Free energy of the hard-core lattice gas on the square lattice with two types of bond

The infinite square lattice has sites A, B, C and D in each cell (x,y). With a bare letter meaning cell 0, the bonds of type 1 are the translates of A–B, A–B(−1,0), A–C and A–C(0,−1); those of type 2 are the translates of B–D, B–D(0,−1), C–D and C–D(−1,0). Each site holds n = 0 or 1 particles. The Boltzmann weight has a factor (1 − nᵢnⱼ) for each bond of type 1, (2/3)^(nᵢnⱼ) for each bond of type 2 and 2^nᵢ for each site. Z sums these weights on a box of N sites with free boundaries. Bound p = lim (ln Z)/N, which is −βf per site.

Bounds are rounded outwards (lower ones down, upper ones up). Gaps and percentages come from the printed numbers.

Give the states 0, 1 independent probabilities (1, 0) on A; (2/5, 3/5) on B and C; (4/7, 3/7) on D, which breaks no exclusion. By Gibbs–Bogoliubov, p is at least any state's entropy plus its mean log weight, here 0.5072 + (9/35) ln(2/3) + (57/140) ln 2, so p ≥ 0.6851.

Order the sites by y, then x, then letter, and write the weight as a product of one factor W per site, which depends on that site and on a few earlier ones, its shield. Summing over the last site turns its W into a number R(shield), and so on backwards, so each site multiplies Z by between min R and max R. Moving a positive factor from some sites in one W to their translates in another leaves p unchanged, and can make R more even. Each site is numbered 0, and its shield 1, 2, … is the first k of its list.
A: B(−1,0), C(0,−1), D(−1,0), D(0,−1), C(1,−1), D(1,−1), C(−1,0), C(2,−1), D(−2,0), D(2,−1)
B: A, D(0,−1), C(1,−1), D(1,−1), C(2,−1), D(−1,0), D(2,−1), C(3,−1), C(−1,0), D(3,−1)
C: A, D(−1,0), B, C(−1,0), C(1,−1), D(−2,0), C(−2,0), D(1,−1), C(2,−1), D(−3,0)
D: C, B, C(1,−1), D(1,−1), D(−1,0), C(2,−1), C(−1,0), D(2,−1), D(−2,0), C(3,−1)
States that break an exclusion within the shield cannot occur, and are left out.

With nothing moved, only the sites that interact with site 0 matter.
A: W = (1 − n₀n₁)(1 − n₀n₂) · 2^n₀, so R(00) = 1 + 2 = 3, R(01) = R(10) = R(11) = 1.
B: W = (1 − n₀n₁) · (2/3)^(n₀n₂) · 2^n₀, so R(00) = 1 + 2 = 3, R(01) = 1 + 4/3 = 7/3, R(10) = R(11) = 1.
C: W = (1 − n₀n₁) · (2/3)^(n₀n₂) · 2^n₀, so R(00) = 1 + 2 = 3, R(01) = 1 + 4/3 = 7/3, R(10) = R(11) = 1.
D: W = (2/3)^(n₀n₁ + n₀n₂) · 2^n₀, so R(00) = 1 + 2 = 3, R(01) = R(10) = 1 + 4/3 = 7/3, R(11) = 1 + 8/9 = 17/9.
Hence 1 × 1 × 1 × 17/9 ≤ e^(4p) ≤ 3 × 3 × 3 × 3, and 0.158 ≤ p ≤ 1.099.

At k = 2, move factors from 1 of A to 0 of B; 2 of A to 0 of C; 1 of B to 0 of A; 2 of B to 0 of D; 1 of C to 0 of A; 2 of C to 0 of D; 2 of D to 0 of B and 1 of D to 0 of C.
A: W = (1 − n₀n₁)(1 − n₀n₂) · 2^n₀ · (6/5)^(n₁ + n₂) · (7/15)^(2n₀), so R(00) = 1 + 98/225 = 323/225, R(01) = R(10) = 6/5, R(11) = 36/25.
B: W = (1 − n₀n₁) · (2/3)^(n₀n₂) · 2^n₀ · (5/6)^n₀ · (15/7)^n₁ · (10/9)^n₂ · (9/11)^n₀, so R(00) = 1 + 15/11 = 26/11, R(01) = 10/9 + 100/99 = 70/33, R(10) = 15/7, R(11) = 50/21.
C: W = (1 − n₀n₁) · (2/3)^(n₀n₂) · 2^n₀ · (5/6)^n₀ · (15/7)^n₁ · (10/9)^n₂ · (9/11)^n₀, so R(00) = 1 + 15/11 = 26/11, R(01) = 10/9 + 100/99 = 70/33, R(10) = 15/7, R(11) = 50/21.
D: W = (2/3)^(n₀n₁ + n₀n₂) · 2^n₀ · (9/10)^(2n₀) · (11/9)^(n₁ + n₂), so R(00) = 1 + 1.620 = 2.620, R(01) = R(10) = 1.222 + 1.320 = 2.542, R(11) = 1.4938 + 1.0756 ≈ 2.569.
Hence, rounding outwards, 6/5 × 70/33 × 70/33 × 2.542 ≤ e^(4p) ≤ 36/25 × 50/21 × 50/21 × 2.620, and 0.654 ≤ p ≤ 0.766.

Next, arbitrary moved factors are optimized for each side separately, the lower one by a local search. The upper bound is then the Markov entropy decomposition, which replaces the entropy per site by that of a site given its shield. Gaps are relative to Δ ≈ 0.710, the midpoint of the best bounds.
k | shield states | p ≥ | p ≤ | gap/Δ | time
2 | 16 | 0.688 | 0.743 | 7.7% | 0.1 s
3 | 30 | 0.705 | 0.716 | 1.5% | 0.2 s
4 | 60 | 0.7070 | 0.7133 | 0.89% | 0.3 s
5 | 120 | 0.7086 | 0.7112 | 0.37% | 0.3 s
6 | 240 | 0.7091 | 0.7106 | 0.21% | 0.5 s
7 | 480 | 0.70948 | 0.71022 | 0.10% | 0.9 s
8 | 960 | 0.70964 | 0.71002 | 0.054% | 2 s
9 | 1,920 | 0.70972 | 0.70994 | 0.031% | 11 s
10 | 3,840 | 0.70975 | 0.70990 | 0.021% | 31 s

The Bethe approximation, 0.70876, lies 0.14% of Δ below the best lower bound. At k = 7, the upper bound is 1.099 with nothing moved, 0.7430 with one-site factors, 0.71376 with pairs, 0.71049 with triples, 0.71023 with four-site factors and 0.71022 with all.

The local distribution that attains the k = 10 upper bound has, uncertified, ⟨nᵢnⱼ⟩ = 0.199 on type 2 and ⟨nᵢ⟩ = 0.383, against 0.257 and 0.407 in the product state. With the weight 2^(nᵢ) changed to w^(nᵢ), w = 40/21 gives p ≤ 0.69137 and w = 21/10 gives p ≤ 0.72877. As p is convex in ln w, with slope ⟨nᵢ⟩, chords to p ≥ 0.70975 prove 0.376 ≤ ⟨nᵢ⟩ ≤ 0.390, averaged over sites.